Completing the square for a quartic single well

(a) A particle on the line has H = −d²/dx² + V with V = 4x⁴ + x³/4 + 4x² + 4x (ħ²/2m = 1). E₀ is its lowest energy. Bound E₀ from below by factorizing H, and from above by a trial state.
(b) As in (a), with V = 4x⁴ + x³/4 + 9x² + 4x.

Bounds are rounded outwards (lower ones down, upper ones up). Gaps, and the percentages by which bounds miss, come from the rounded numbers as printed.

(a) For real W(x), integrating ‖ψ′ + Wψ‖² by parts gives H = A†A + U, with A = d/dx + W and U = V + W′ − W². As A†A ≥ 0, E₀ ≥ inf U, and a number lies under U if the difference can be written with no negative term.

With W = ax, U = 4x⁴ + x³/4 + (4 − a²)x² + 4x + a, and inf U is largest near a = 1.62. For W = 2x,
  W′ = 2 and W² = 4x²
  U = 4x⁴ + x³/4 + 4x + 2
  U = (x + 2/3)²[4(x − 61/96)² + 5863/2304] + (121/144)(x + 14/33)² ≥ 0
so E₀ ≥ 0.

With W = bx + a, U = 4x⁴ + x³/4 + (4 − b²)x² + (4 − 2ab)x + b − a², and inf U is largest near a = 0.809 and b = 2.52. For W = 5x/2 + 4/5,
  W′ = 5/2 and W² = 25x²/4 + 4x + 16/25
  U = 4x⁴ + x³/4 − 9x²/4 + 93/50
  U − 37/25 = 4x⁴ + x³/4 − 9x²/4 + 19/50 = 4(x² + x/32 − 3/10)² + (9/128)(x + 8/15)² + 97x²/1280 ≥ 0
so E₀ ≥ 37/25 = 1.48.

With W = kx² + bx + a, U = (4 − k²)x⁴ + (1/4 − 2bk)x³ + (−2ak − b² + 4)x² + (−2ab + 2k + 4)x + b − a², and inf U is largest near a = 0.688, b = 2.27 and k = −0.667. For W = −2x²/3 + 13x/6 + 2/3,
  W′ = 13/6 − 4x/3 and W² = 4x⁴/9 − 26x³/9 + 137x²/36 + 26x/9 + 4/9
  U = 32x⁴/9 + 113x³/36 + 7x²/36 − 2x/9 + 31/18
  U − 17/10 = 32x⁴/9 + 113x³/36 + 7x²/36 − 2x/9 + 1/45 = (32/9)(x² + 113x/256 − 3/40)² + (361/18432)(x + 32/95)² + 79x²/5120 ≥ 0
so E₀ ≥ 17/10 = 1.7.

Upper bound. The mean energy of any trial state is at least E₀. Take ψ = φ = e^(−3(x + 1/4)²/2), so that ψ′/φ = −3x − 3/4. Averaging over the normalized φ², x is Gaussian with mean −1/4 and variance 1/6, so ⟨x⟩ = −1/4, ⟨x²⟩ = 11/48, ⟨x³⟩ = −9/64 and ⟨x⁴⟩ = 115/768. Then
  kinetic = ⟨9x² + 9x/2 + 9/16⟩ = 33/16 − 9/8 + 9/16 = 3/2
  potential = ⟨4x⁴ + x³/4 + 4x² + 4x⟩ = 115/192 − 9/256 + 11/12 − 1 = 123/256
and E₀ ≤ 3/2 + 123/256 = 507/256 < 1.981.

A more flexible state does better. Take ψ = (1 + x/2)φ with φ = e^(−5(x + 1/2)²/4), so that ψ′/φ = −5x²/4 − 25x/8 − 3/4. Averaging over the normalized φ², x is Gaussian with mean −1/2 and variance 1/5, so ⟨x⟩ = −1/2, ⟨x²⟩ = 9/20, ⟨x³⟩ = −17/40, ⟨x⁴⟩ = 193/400, ⟨x⁵⟩ = −93/160 and ⟨x⁶⟩ = 1237/1600. Then
  norm = ⟨x²/4 + x + 1⟩ = 9/80 − 1/2 + 1 = 49/80
  kinetic = ⟨25x⁴/16 + 125x³/16 + 745x²/64 + 75x/16 + 9/16⟩ = 193/256 − 425/128 + 1341/256 − 75/32 + 9/16 = 57/64
  potential = ⟨x⁶ + 65x⁵/16 + 21x⁴/4 + 21x³/4 + 8x² + 4x⟩ = 1237/1600 − 1209/512 + 4053/1600 − 357/160 + 18/5 − 2 = 803/2560
and E₀ ≤ (57/64 + 803/2560)/(49/80) = 3083/1568 < 1.967.

So 1.700 ≤ E₀ ≤ 1.967, a gap of 9.4% of the zero-point energy (2.83). Numerically (uncertified) E₀ ≈ 1.9554. On the same scale the lower bounds 0.000, 1.480 and 1.700 miss it by 69%, 17% and 9.0%, and the upper bounds 1.981 and 1.967 by 0.90% and 0.41%. In the numerical state, and for the last W, ⟨A†A⟩ makes up 21% of E₀ − 17/10 and ⟨U − 17/10⟩ the other 79%.

(b) With W = ax, U = 4x⁴ + x³/4 + (9 − a²)x² + 4x + a, and inf U is largest near a = 2.46. For W = 2x,
  W′ = 2 and W² = 4x²
  U = 4x⁴ + x³/4 + 5x² + 4x + 2
  U − 7/6 = 4x⁴ + x³/4 + 5x² + 4x + 5/6 = 4x²(x + 1/32)² + (24/5)(x + 5/12)² + 251x²/1280 ≥ 0
so E₀ ≥ 7/6 > 1.166.

With W = bx + a, U = 4x⁴ + x³/4 + (9 − b²)x² + (4 − 2ab)x + b − a², and inf U is largest near a = 0.625 and b = 3.24. For W = 51x/16 + 5/8,
  W′ = 51/16 and W² = 2601x²/256 + 255x/64 + 25/64
  U = 4x⁴ + x³/4 − 297x²/256 + x/64 + 179/64
  U − 8/3 = 4x⁴ + x³/4 − 297x²/256 + x/64 + 25/192 = 4(x² + x/32 − 1/6)² + (11/256)(x + 2/3)² + 97x²/768 ≥ 0
so E₀ ≥ 8/3 > 2.666.

Upper bound. Take ψ = φ = e^(−7(x + 1/6)²/4), so that ψ′/φ = −7x/2 − 7/12. Averaging over the normalized φ², x is Gaussian with mean −1/6 and variance 1/7, so ⟨x⟩ = −1/6, ⟨x²⟩ = 43/252, ⟨x³⟩ = −115/1512 and ⟨x⁴⟩ = 5449/63504. Then
  kinetic = ⟨49x²/4 + 49x/12 + 49/144⟩ = 301/144 − 49/72 + 49/144 = 7/4
  potential = ⟨4x⁴ + x³/4 + 9x² + 4x⟩ = 5449/15876 − 115/6048 + 43/28 − 2/3 = 151553/127008
and E₀ ≤ 7/4 + 151553/127008 < 2.944.

So 2.666 ≤ E₀ ≤ 2.944, a gap of 8.2% of the zero-point energy (3.37). Numerically (uncertified) E₀ ≈ 2.9341. On the same scale the lower bounds 1.166 and 2.666 miss it by 52% and 8.0%, and the upper by 0.29%. In the numerical state, and for the last W, ⟨A†A⟩ makes up 13% of E₀ − 8/3 and ⟨U − 8/3⟩ the other 87%.